Which operators carry a lower bound: the π and unpaired electrons of the radical cation of 1,3-dioxolane with its C4–H10 and C4–H11 bonds stretched to 2.70 Å

C₃H₆O₂⁺, the radical cation of 1,3-dioxolane (SMILES C1COCO1, with its heavy atoms numbered from the left), with its C4–H10 and C4–H11 bonds stretched from 1.12 to 2.70 Å. We keep 5 electrons in 4 localized ROHF/6-31G orbitals of the doublet, and freeze the other 34. Filled in the mean field: 1 = p(O3), 2 = p(O5). Half filled: 3 = s(H10) − s(H11). Empty: 4 = p(C4).

Let a_p and b_p remove an up and a down electron from orbital p, and E_pq = a_p†a_q + b_p†b_q. Then H = Σ h_pq E_pq + ½ Σ (pq|rs) (E_pq E_rs − δ_qr E_ps) is defined by these rounded integrals, with h_pq = h_qp and (pq|rs) = (qp|rs) = (rs|pq). Any others are set to zero. That can drop small repulsion integrals, apart from their mean field, which we add to h. With that and the rounding, this H is only a model of the active space. Energies are in millihartree.
h11 = −2124, h22 = −2124, h33 = −1222, h44 = −1677, h12 = −32, h13 = 20, h14 = 33, h23 = 20, h24 = 33, h34 = −94
(11|11) = 692, (11|22) = 252, (11|33) = 164, (11|44) = 402, (22|22) = 692, (22|33) = 164, (22|44) = 402, (33|33) = 366, (33|44) = 198, (44|44) = 541
(12|12) = 6, (13|13) = 2, (14|14) = 78, (23|23) = 2, (24|24) = 78, (34|34) = 8
(11|12) = −14, (11|13) = −30, (11|14) = −124, (11|23) = 3, (11|24) = 47, (11|34) = 30, (22|12) = −14, (22|13) = 3, (22|14) = 47, (22|23) = −30, (22|24) = −124, (22|34) = 30, (33|12) = 5, (33|13) = 7, (33|14) = 12, (33|23) = 7, (33|24) = 12, (33|34) = −26, (44|12) = 18, (44|13) = −2, (44|14) = 51, (44|23) = −2, (44|24) = 51, (44|34) = 33
(12|13) = 2, (12|14) = 15, (12|23) = 2, (12|24) = 15, (13|14) = 12, (14|24) = 7, (23|24) = 12

E₀ is the lowest energy of this finite-basis H for N↑ = 3 up and N↓ = 2 down electrons. Write u_p = a_p†a_p and d_p = b_p†b_p for the occupations. ⟨H⟩ is linear in the moments, the expectation values of normal-ordered products, which make up the reduced density matrices (RDMs). As H is real, we can take the state to be real, so that a product and its adjoint have the same moment. Minimizing ⟨H⟩ over all values of the moments that meet a chosen set of necessary conditions is a semidefinite program, and gives a lower bound (the variational 2-RDM method, or bootstrap).

The N-representability conditions that we impose are:
- Sum rules: ⟨(N↑ − 3)X⟩ = ⟨(N↓ − 2)X⟩ = 0, where X is 1, a_p†a_q or b_p†b_q.
- Box bounds: a product of occupations has a moment between 0 and 1, and any other moment is within ±0.5.
- ⟨A†A⟩ ≥ 0 for each single operator A that is a product of one or two creators or annihilators.
- The square O†O has ⟨O†O⟩ ≥ 0 for every real combination O of the operators in a chosen basis, so that their moment matrix ⟨A†B⟩ is positive semidefinite. It has a block for each way of changing N↑ and N↓: a†a (with b†b and 1), a†b, b†a, aa, ba, bb, a†a†, a†b†, b†b†, a, b, a† and b†. Complete blocks give the P (pair), Q (hole pair) and G (particle–hole) conditions.

This H is small enough to diagonalize, so we do that first. To make a trial state, we take the main kets of the exact lowest state, and optimize and round their amplitudes. This trial state, which we don't normalize, gives an upper bound. In its kets, pq creates the singlet pair a_p†b_q† + a_q†b_p†, pp creates a_p†b_p†, and a lone p creates a_p†.
ψ = 500|11 22 3⟩ − 33|11 44 3⟩ − 33|22 44 3⟩ + 10|11 24 3⟩ + 10|14 22 3⟩ + 7|11 33 4⟩ + 7|22 33 4⟩ − 6|11 22 4⟩ + 3|12 44 3⟩
Its energy is U ≈ −6696.756, and its correlation energy, counted from its first ket, is 10.8. The orbitals hold 1.99, 1.99, 1.00 and 0.02 electrons. By the gap we mean U minus the lower bound, and by a gain or loss a rise or fall of the lower bound. We also use E₀ to judge our progress and decide when to stop.

We start with all 137 operators in the basis. The bound is then −6696.769, and the gap is 0.013. Adding the T1 and T2 conditions as well, ⟨O†O + OO†⟩ ≥ 0 for every cubic O, would leave 0.013. The question is which of our operators the bound needs, if we let the gap grow to a limit of about 1.2. Choices are made before rounding, and ties or very near ties are broken arbitrarily. Gains, losses and computed bounds follow from the rounded gaps, so a very small gain or loss shows as zero. Moments, matrix entries, weights and other diagnostics are each rounded from unrounded values, so they can disagree in the last digits, or show as zero when small. Numbers are computed in floating point unless they are called proved. Proved bounds are rounded outwards, and the windows between them come from the printed numbers, as do percentages. By the minimizer we mean the optimal moments, taken near their analytic centre if they aren't unique.

Leaving aside the smallest blocks:
block | operators | gap without it | gap with no other block
a†a | 33 | 0.014 | 11.85
a†b | 16 | 0.024 | 315
b†a | 16 | 0.013 | 922
aa | 6 | 0.013 | 2094
ba | 16 | 0.013 | 593
bb | 6 | 0.013 | 2105
a†a† | 6 | 0.013 | 2255
a†b† | 16 | 6.35 | 166.3
b†b† | 6 | 0.013 | 2105

The dual solution is a certificate: it writes ⟨H⟩ as the bound plus nonnegative terms, such as weighted squares. A term's slack is its value in ψ, so the slacks add up to the gap and show where the bound, or ψ, falls short. In a tight certificate, an operator's square can therefore have a large weight only if the operator nearly annihilates ψ. A certificate's split into squares isn't unique, so squares that we quote in different places can come from different splits.

These are some of the certificate's main squares:
weight | operator | slack
558 | a1†b1† + 0.29 a2†b2† − 0.22 a4†b1† − 0.14 a1†b4† + … | 0.001
511 | a2†b2† − 0.26 a4†b2† − 0.15 a2†b4† + 0.12 a4†b1† + … | 0.001
494 | a2†b4 + 0.19 a2†b2 − 0.1 a4†b4 − 0.06 a4†b2 + … | 0.0001
494 | a1†b4 + 0.19 a1†b1 − 0.1 a4†b4 − 0.06 a4†b1 + … | 0.0001
181 | a4†b4 − 0.13 a1†b1 − 0.13 a2†b2 − 0.09 a4†b3 + … | 0.001
143 | a2†b1 + a1†b2 + 0.05 a2†b2 + 0.04 a1†b1 + … | <0.0001
24 | a1†a4 + a2†a4 − 0.51 u4 + 1.18 + … | 0.0004
Since a1†b1† puts an electron into the nearly full p(O3), it nearly annihilates ψ, and its square averages to only 0.0045 there.
The operator a4†b2† − a4†b1† puts an electron into the combination of orbitals φ2 − φ1 (where φ_p is orbital p), which already holds 1.00 down electrons. So its square averages to 0 in ψ, against 0.00040 for a4†b2† alone.
To see why a2†b4 and a4†b2 go together, note that a2†b4|11 44 3⟩ = −a4†b2|11 22 3⟩. These kets have amplitudes −33 and 500 in ψ, so they cancel in a2†b4 − 0.066 a4†b2. Its square averages to 0.000037 in ψ, against 0.0043 for a2†b4 alone.

We first remove the whole of blocks b†a, aa, ba, bb, a†a†, b†b†, a, b, a† and b†, which leaves a gap of 0.013. We then try removing each operator in turn, and drop a1†a2, a1†a3, a1†a4, a2†a1, a2†a3, a2†a4, u3, a4†a3, u4, b1†b2, b1†b3, b2†b1, b2†b3, b3†b1, b3†b2, d3, a1†b2, a2†b1, a3†b1, a3†b2, a3†b3 and a4†b3, which add little. That leaves a gap of 0.015. From here we remove one operator at a time. Removing an operator is like adding an infinite ε to its diagonal entry in the moment matrix. As ε grows, the bound falls at the rate Z, the operator's diagonal entry in the certificate's Gram matrix. But Z shrinks as other operators take over, at first over the range r = −Z/(dZ/dε). So Zr is a rough guide to the loss. It is usually too low, and far too low if the others can't take over fully. One extra solve gives Z and r for every operator, from the interior-point solver's Hessian on the central path at a barrier weight of gap/200. The first time, we try every removal by solving again. After that we try the four with the least Zr, five at random, and those that lost least when last tried. We take the one that loses least, and the tables show it with a random sample of the others that we tried.

Next we remove these, with the gap after each: a1†b1 → 0.017; a2†b2 → 0.019.

With 41 operators left, the gap is 0.019. We try 10 removals, and show 8.
operator | Z | r | Zr | loss
a3†a1 | 12 | 0.000066 | 0.001 | 9.81
a3†a2 | 12 | 0.000066 | 0.001 | 9.81
b1†b4 | 30 | 0.000082 | 0.002 | 7.72
b4†b1 | 0.010 | 0.10 | 0.001 | 0.004
a4†b1 | 3.1 | 0.027 | 0.084 | 0.738
a4†b2 | 3.1 | 0.027 | 0.084 | 0.738
a3†b3† | 216 | 0.00029 | 0.063 | 63.1
a4†b1† | 252 | 0.00023 | 0.058 | 205.8
We remove b4†b1, which moves an electron from p(O3) to p(C4). That makes the constant matter more: its loss rises from 0.005 to 0.006.

Next we remove b4†b2, which leaves a gap of 0.025.

With 39 operators left, the gap is 0.025. We try 13 removals, and show 7.
operator | Z | r | Zr | loss
a4†a1 | 0.14 | 0.015 | 0.002 | 0.017
a4†a2 | 0.14 | 0.015 | 0.002 | 0.017
b3†b4 | 1.8 | 0.0013 | 0.002 | 6.37
b4†b3 | 106 | 0.00020 | 0.021 | 0.018
d4 | 37 | 0.000028 | 0.001 | 0.005
a3†b4 | 388 | 0.000009 | 0.003 | 0.022
a1†b2† | 97 | 0.000038 | 0.004 | 66.1
We remove d4, which counts the down electrons in p(C4).

With 38 operators left, the gap is 0.030. We try 13 removals, and show 7.
operator | Z | r | Zr | loss
1 | 18 | 0.0012 | 0.022 | 0.043
u1 | 3.3 | 0.00069 | 0.002 | 3.00
u2 | 3.3 | 0.00069 | 0.002 | 3.00
a4†a1 | 0.21 | 0.078 | 0.016 | 0.054
a3†b4 | 359 | 0.000009 | 0.003 | 10.50
a2†b2† | 560 | 0.00020 | 0.11 | 139.9
a4†b4† | 4.2 | 0.024 | 0.10 | 4.77
We remove the constant.
The new minimizer has ⟨b3†b4⟩ = 0.0024 (0.0018 in ψ; coefficient −188 in ⟨H⟩, counting every term with this moment) and ⟨d3d4⟩ = 0.00034 (0.00000 in ψ). For A = b4†b3, B = d1, C = d2 and D = 1,
⟨A†A⟩ = ⟨d3⟩ − ⟨d3d4⟩ = 0.00017
⟨A†B⟩ = ⟨d1b3†b4⟩ = 0.00122, ⟨B†B⟩ = ⟨d1⟩ = 0.9950
⟨A†C⟩ = ⟨d2b3†b4⟩ = 0.00122, ⟨B†C⟩ = ⟨d1d2⟩ = 0.9903, ⟨C†C⟩ = ⟨d2⟩ = 0.9950
⟨A†D⟩ = ⟨b3†b4⟩ = 0.00245, ⟨B†D⟩ = ⟨d1⟩ = 0.9950, ⟨C†D⟩ = ⟨d2⟩ = 0.9950, ⟨D†D⟩ = 1
So O = A + 0.2B + 0.2C − 0.4D has ⟨O†O⟩ = −0.00039, against 0.000051 in ψ.

With 37 operators left, the gap is 0.073. We try 11 removals, and show 8.
operator | Z | r | Zr | loss
a4†a1 | 0.11 | 0.11 | 0.012 | 0.041
a4†a2 | 0.11 | 0.11 | 0.012 | 0.041
a2†b3 | 72 | 0.000018 | 0.001 | 0.055
a4†b4 | 127 | 0.000078 | 0.010 | 18.54
a1†b3† | 16 | 0.0067 | 0.11 | 51.1
a2†b1† | 114 | 0.000027 | 0.003 | 67.4
a3†b1† | 58 | 0.00038 | 0.022 | 83.2
a4†b4† | 4.4 | 0.024 | 0.11 | 4.83
We remove a4†a1, which moves an electron from p(O3) to p(C4).
The new minimizer has ⟨d2b1†b4⟩ = 0.0172 (0.0184 in ψ; coefficient 64 in ⟨H⟩). For A = b1†b4, B = u2, C = d2 and D = a4†a1,
⟨A†A⟩ = ⟨d4⟩ − ⟨d1d4⟩ = 0.00497
⟨A†B⟩ = ⟨u2b1†b4⟩ = 0.01845, ⟨B†B⟩ = ⟨u2⟩ = 0.9949
⟨A†C⟩ = ⟨d2b1†b4⟩ = 0.01718, ⟨B†C⟩ = ⟨u2d2⟩ = 0.9944, ⟨C†C⟩ = ⟨d2⟩ = 0.9949
⟨A†D⟩ = ⟨a1†b1†b4a4⟩ = −0.0661, ⟨B†D⟩ = ⟨u2a1†a4⟩ = 0.0176, ⟨C†D⟩ = ⟨d2a1†a4⟩ = 0.0177, ⟨D†D⟩ = ⟨u1⟩ − ⟨u1u4⟩ = 0.99
So O = A − 0.62B + 0.6C + 0.07D has ⟨O†O⟩ = −0.0010, against 0.00025 in ψ.

With 36 operators left, the gap is 0.114. We try 8 removals, and show 6.
operator | Z | r | Zr | loss
a4†a2 | 0.20 | 0.19 | 0.038 | 0.081
b4†b3 | 67 | 0.0019 | 0.13 | 0.425
a2†b3 | 73 | 0.000022 | 0.002 | 0.061
a2†b1† | 118 | 0.000034 | 0.004 | 67.6
a4†b1† | 259 | 0.00026 | 0.067 | 293.2
a4†b3† | 0.26 | 0.54 | 0.14 | 2.478
We remove a2†b3, which moves an electron from s(H10) − s(H11) to p(O5) and flips its spin.
The new minimizer has ⟨b3†b4⟩ = 0.0007 (0.0018 in ψ; coefficient −188 in ⟨H⟩) and ⟨a2†b2†b3a4⟩ = −0.019 (−0.014 in ψ; coefficient 24 in ⟨H⟩). For A = a2†b3, B = a2†b4 and C = a4†b2,
⟨A†A⟩ = ⟨d3⟩ − ⟨u2d3⟩ = 0.0004
⟨A†B⟩ = ⟨b3†b4⟩ − ⟨u2b3†b4⟩ = −0.0003, ⟨B†B⟩ = ⟨d4⟩ − ⟨u2d4⟩ = 0.0045
⟨A†C⟩ = −⟨a2†b2†b3a4⟩ = 0.019, ⟨B†C⟩ = −⟨a2†b2†b4a4⟩ = 0.066, ⟨C†C⟩ = ⟨d2⟩ − ⟨u4d2⟩ = 0.99
So O = A + B − 0.1C has ⟨O†O⟩ = −0.0028, against 0.00044 in ψ.

With 35 operators left, the gap is 0.175. We try 10 removals, and show 8.
operator | Z | r | Zr | loss
a3†a1 | 14 | 0.0010 | 0.014 | 28.94
a3†a2 | 16 | 0.00090 | 0.014 | 11.01
a4†a2 | 0.17 | 0.24 | 0.041 | 0.087
d1 | 24 | 0.0027 | 0.065 | 24.15
b4†b3 | 70 | 0.0033 | 0.23 | 0.485
a1†b3 | 58 | 0.000029 | 0.002 | 0.144
a1†b2† | 93 | 0.000046 | 0.004 | 78.0
a2†b1† | 187 | 0.00045 | 0.084 | 67.9
We remove a4†a2, which moves an electron from p(O5) to p(C4).
The new minimizer has ⟨a2†b3†b4a4⟩ = −0.04 (0.00 in ψ; coefficient 0 in ⟨H⟩) and ⟨d4b2†b3⟩ = 0.0022 (0.0000 in ψ; coefficient −4 in ⟨H⟩). For A = b2†b4, B = b3†b4 and C = a4†a2,
⟨A†A⟩ = ⟨d4⟩ − ⟨d2d4⟩ = 0.0057
⟨A†B⟩ = −⟨d4b2†b3⟩ = −0.0022, ⟨B†B⟩ = ⟨d4⟩ − ⟨d3d4⟩ = 0.0094
⟨A†C⟩ = ⟨a2†b2†b4a4⟩ = −0.067, ⟨B†C⟩ = ⟨a2†b3†b4a4⟩ = −0.041, ⟨C†C⟩ = ⟨u2⟩ − ⟨u2u4⟩ = 0.99
So O = A + 0.5B + 0.1C has ⟨O†O⟩ = −0.0018, against 0.0040 in ψ.

With 34 operators left, the gap is 0.262. We try 11 removals, and show 9.
operator | Z | r | Zr | loss
a3†a2 | 19 | 0.0010 | 0.019 | 28.92
d1 | 35 | 0.0029 | 0.10 | 24.22
b3†b4 | 2.9 | 0.028 | 0.081 | 6.64
b4†b3 | 61 | 0.0019 | 0.12 | 0.482
a1†b3 | 59 | 0.000042 | 0.002 | 0.165
a4†b1 | 2.9 | 0.082 | 0.24 | 1.109
a4†b2 | 2.4 | 0.37 | 0.89 | 1.120
a1†b2† | 106 | 0.000075 | 0.008 | 78.0
a4†b4† | 5.5 | 0.13 | 0.72 | 5.23
We remove a1†b3, which moves an electron from s(H10) − s(H11) to p(O3) and flips its spin.
The new minimizer has ⟨a1†b4†b3a4⟩ = −0.006 (0.000 in ψ; coefficient 0 in ⟨H⟩). For A = a1†b3 and B = a4†b4,
⟨A†A⟩ = ⟨d3⟩ − ⟨u1d3⟩ = 0.000
⟨A†B⟩ = −⟨a1†b4†b3a4⟩ = 0.0057, ⟨B†B⟩ = ⟨d4⟩ − ⟨u4d4⟩ = 0.001
So O = A − B has ⟨O†O⟩ = −0.010, against 0.0004 in ψ.

With 33 operators left, the gap is 0.427. We try 12 removals, and show 9.
operator | Z | r | Zr | loss
a3†a1 | 20 | 0.0016 | 0.032 | 28.89
a3†a2 | 20 | 0.0016 | 0.032 | 28.89
b4†b3 | 48 | 0.0029 | 0.14 | 0.483
a1†b4 | 520 | 0.0027 | 1.4 | 7.29
a3†b4 | 296 | 0.000041 | 0.012 | 10.98
a4†b1 | 2.5 | 0.36 | 0.90 | 0.999
a4†b4 | 118 | 0.00035 | 0.041 | 18.71
a3†b1† | 57 | 0.0029 | 0.17 | 84.8
a3†b2† | 57 | 0.0029 | 0.17 | 84.8
We remove b4†b3, which moves an electron from s(H10) − s(H11) to p(C4).
The new minimizer has ⟨a3†b3†b4a4⟩ = −0.026 (0.000 in ψ; coefficient 16 in ⟨H⟩), ⟨u4⟩ = 0.012, ⟨d3⟩ = 0.001, ⟨u3u4⟩ = 0.011 and ⟨d3d4⟩ = 0.001. For O = a3†a4 + b4†b3,
⟨O†O⟩ = [⟨u4⟩ − ⟨u3u4⟩] + [⟨d3⟩ − ⟨d3d4⟩] + 2⟨a3†b3†b4a4⟩ = 0.001 + 0.000 − 0.052 = −0.051, against 0.0005 in ψ.

Every removal that we try now would take the gap past our limit, so we stop. A check of all the removals shows that the cheapest, of a4†b1, would raise it to 1.907. We end with these 32 operators, for which the bound is −6697.666 and the gap is 0.910:
Complete blocks: a†b†
Block a†a: u1, u2, a3†a1, a3†a2, a3†a4, d1, b1†b4, d2, b2†b4, b3†b4
Block a†b: a1†b4, a2†b4, a3†b4, a4†b1, a4†b2, a4†b4

Losses don't add. Two operators that can stand in for each other lose more together than the sum, and two that need each other lose less. We try a random 40 of the 385 pairs that share an orbital or a block. These are the three that lose most relative to the sum, the two that lose least, and two more at random:
A | B | without A | without B | without both
u1 | u2 | 3.87 | 3.87 | 33.7
a3†a1 | a3†a4 | 28.86 | 40.3 | 49.2
b1†b4 | a2†b4 | 28.92 | 7.48 | 36.4
a4†b4 | a4†b3† | 21.21 | 25.59 | 151.2
a1†b3† | a4†b1† | 51.6 | 304 | 374
a1†b4† | a2†b3† | 132.0 | 51.6 | 254.8
a2†b2† | a4†b2† | 259.7 | 304 | 443

The sum-of-squares certificate for the conditions that we chose, rounded to rational numbers and verified in exact arithmetic, proves E₀ ≥ −6697.666. These are some of its main squares:
weight | operator | slack
757 | a1†b1† − 0.24 a1†b4† − 0.18 a4†b1† + 0.06 a4†b4† + … | 0.01
757 | a2†b2† − 0.24 a2†b4† − 0.18 a4†b2† + 0.06 a4†b4† + … | 0.01
476 | a2†b4 − 0.08 a4†b4 − 0.07 a4†b2 + 0.06 a1†b4 + … | 0.01
474 | a1†b4 − 0.08 a4†b4 − 0.07 a4†b1 + … | 0.01
109 | d1 − 0.94 u1 + 0.37 b3†b4 − 0.25 u2 + … | 0.26
105 | d2 − 0.93 u2 + 0.31 b3†b4 + 0.21 b1†b4 + … | 0.24
Note that a1†b1†|22 44 3⟩ = a4†b4†|11 22 3⟩. These kets have amplitudes −33 and 500 in ψ, so they cancel in a1†b1† + 0.066 a4†b4†. Its square averages to 0.00019 in ψ, against 0.0045 for a1†b1† alone.

With the trial state, we have proved −6697.666 ≤ E₀ ≤ −6696.756, a window of 0.910, or 8.4% of ψ's correlation energy. Our earlier diagonalization gave E₀ ≈ −6696.769, so the lower bound is off by 0.897 and the upper by 0.013.